Quantum free energy of scalar vibrations on the stacked Lieb lattice with two types of bond at T = 1/4

The infinite stacked Lieb lattice has sites A, B and C in each cell (r₁,r₂,r₃). With a bare letter meaning cell 0, the bonds of type 1 are the translates of A–B, A–B(−1,0,0), A–C, A–C(0,−1,0), B–B(0,0,1) and C–C(0,0,1); those of type 2 are the translates of A–A(0,0,1). Each site has one displacement u, with mass 1 and a pinning energy (1/2)u². Bonds have energy ½κ(u − u′)², with κ = 1 on type 1 and 2 on type 2. With ħ and Boltzmann's constant 1, bound W, the excess of the quantum over the classical free energy per mode.

Bounds are rounded outwards (lower ones down, upper ones up), and the gaps between them come from the printed numbers. The factor by which the site weights grow is rounded up to a multiple of 1/2.

W is the mean of g = T ln(sinh y/y), y = 2√x, over the eigenvalues x = ω² of D, the matrix of force constants. As a sum of T ln(1 + x/ν²) over Matsubara frequencies ν, g(x) has derivatives of alternating sign. The absolute entries of D map the site weights (3, 1, 1) to (43, 13, 13), at most 29/2 times as much, so x ≤ 29/2, and pinning gives x ≥ 1.

Summing the squares in a row of Dᵏ gives the diagonal of D²ᵏ.
At A, D²: 9² + 2×2² + 4×1² = 93; D⁴: 93² + 2×36² + 4×14² + 2×4² + 8×3² + 4×1² = 12133; D⁶: 1037² + 2×530² + 4×170² + 2×108² + 8×65² + 4×23² + 2×8² + 8×7² + 8×5² + 12×1² = 1812745.
At B and C, D²: 5² + 4×1² = 29; D⁴: 29² + 2×14² + 2×10² + 4×3² + 8×1² = 1477; D⁶: 193² + 2×170² + 2×86² + 4×65² + 6×19² + 2×15² + 4×7² + 12×4² + 8×1² = 129753; D⁸: 2×2040² + 1477² + 4×1037² + 2×768² + 6×274² + 4×208² + 2×176² + 12×104² + 6×28² + 2×20² + 4×15² + 12×11² + 12×6² + 2×2² + 16×1² = 16809421.

For k = 0, 1, …, the moments mₖ = ⟨xᵏ⟩ begin 1, 19/3, 151/3, 1423/3, 5029, 172639/3, 2072251/3, 25631443/3. The means of (29/2 − x)xᵏ begin 49/6, 83/2, 511/2, 11093/6, 92245/6, 287343/2. Those of (x − 1)xᵏ begin 16/3, 44, 424, 13664/3, 157552/3, 633204, and with both factors 100/3, 214, 4780/3, 40576/3.

A Gauss, Radau or Lobatto rule replaces the spectrum by a few weighted nodes with the same moments up to order K, fixing none, one or both ends of x's range as nodes. The others are the roots of a polynomial that is orthogonal under the weight which vanishes at those ends. The rule integrates a Hermite interpolant of g, whose remainder has one sign, so rules with a node at 1 give lower bounds and the others upper bounds.
K = 1: Lobatto gives (49/81) g(1) + (32/81) g(29/2) ≈ 0.090 + 0.483, so W ≥ 0.573.
   Gauss gives g(19/3), so W ≤ 0.681.
K = 2: Radau gives (23/87) g(1) + (64/87) g(33/4) ≈ 0.039 + 0.607, so W ≥ 0.646.
   Radau gives 0.8671 g(249/49) + (368/2769) g(29/2) ≈ 0.501 + 0.163, so W ≤ 0.664.
K = 3: Lobatto gives 0.1494 g(1) + 0.76115 g(321/50) + (244/2727) g(29/2) ≈ 0.0222 + 0.5236 + 0.1094, so W ≥ 0.6552.
   Gauss, from the roots of 23x² − 350x + 1059, gives 0.68525 g(4.1665) + 0.31475 g(11.051) ≈ 0.33959 + 0.31955, so W ≤ 0.6592.
K = 4: Radau, from the roots of 183x² − 3170x + 11604, gives 0.085683 g(1) + 0.702463 g(5.25436) + 0.21185 g(12.068) ≈ 0.01275 + 0.41595 + 0.22860, so W ≥ 0.6573.
   Radau, from the roots of 3279x² − 40460x + 103017, gives 0.532292 g(3.59152) + 0.410294 g(8.74761) + 0.057414 g(29/2) ≈ 0.234763 + 0.353323 + 0.070223, so W ≤ 0.6584.
K = 5: Lobatto, from the roots of 16459x² − 247210x + 800348, gives 0.06271 g(1) + 0.63698 g(4.7221) + 0.259795 g(10.2976) + 0.04051 g(29/2) ≈ 0.00933 + 0.34771 + 0.25107 + 0.04955, so W ≥ 0.65766.
   Gauss, from the roots of 2215x³ − 49301x² + 311470x − 541808, gives 0.3326634 g(2.88954) + 0.5141261 g(6.66270) + 0.1532105 g(12.7056) ≈ 0.12323 + 0.36347 + 0.17128, so W ≤ 0.65798.
K = 6: Radau, from the roots of 69356x³ − 1686553x² + 12227102x − 26022652, gives 0.03739 g(1) + 0.455742 g(3.84542) + 0.373565 g(7.55210) + 0.133301 g(12.9198) ≈ 0.005564 + 0.212127 + 0.289419 + 0.150735, so W ≥ 0.657845.
   Radau, from the roots of 2893409x³ − 59281993x² + 343704218x − 546931450, gives 0.267635 g(2.63438) + 0.53895 g(6.1094) + 0.1701754 g(11.74489) + 0.023237 g(29/2) ≈ 0.091934 + 0.357348 + 0.180223 + 0.028421, so W ≤ 0.657926.

Gaps are relative to the last row's midpoint, W ≈ 0.658, and K = 9 is skipped.
K | W ≥ | W ≤ | gap/W
6 | 0.657845 | 0.657926 | 0.012%
7 | 0.657876 | 0.657903 | 0.0041%
8 | 0.6578885 | 0.6578967 | 0.0012%
10 | 0.65789219 | 0.65789307 | 0.00013%
11 | 0.65789250 | 0.65789280 | 4.6×10⁻⁵%
These rules and 16 exact moments took 0.1 s. The Wigner–Kirkwood series begins 19/18 − 151/135 + 22768/8505 − 40232/4725 ≈ −5.901, with growing terms. Over a range of T, K = 8 gives:
T | W ≥ | W ≤
1 | 0.248602 | 0.248603
1/2 | 0.436196 | 0.436197
1/4 | 0.657888 | 0.657897
1/8 | 0.851772 | 0.851829
1/16 | 0.991956 | 0.992053

Doubling the mass of every C changes the moments to 1, 11/2, 515/12, 3301/8, 213731/48, …, and K = 11 then gives 0.57963249 ≤ W′ ≤ 0.57963329. The reduced isotopic partition-function ratio r per C has ln r = 3(W − W′)/T, so 0.939110 ≤ ln r ≤ 0.939124, where Bigeleisen and Mayer's first-order formula gives 1.67.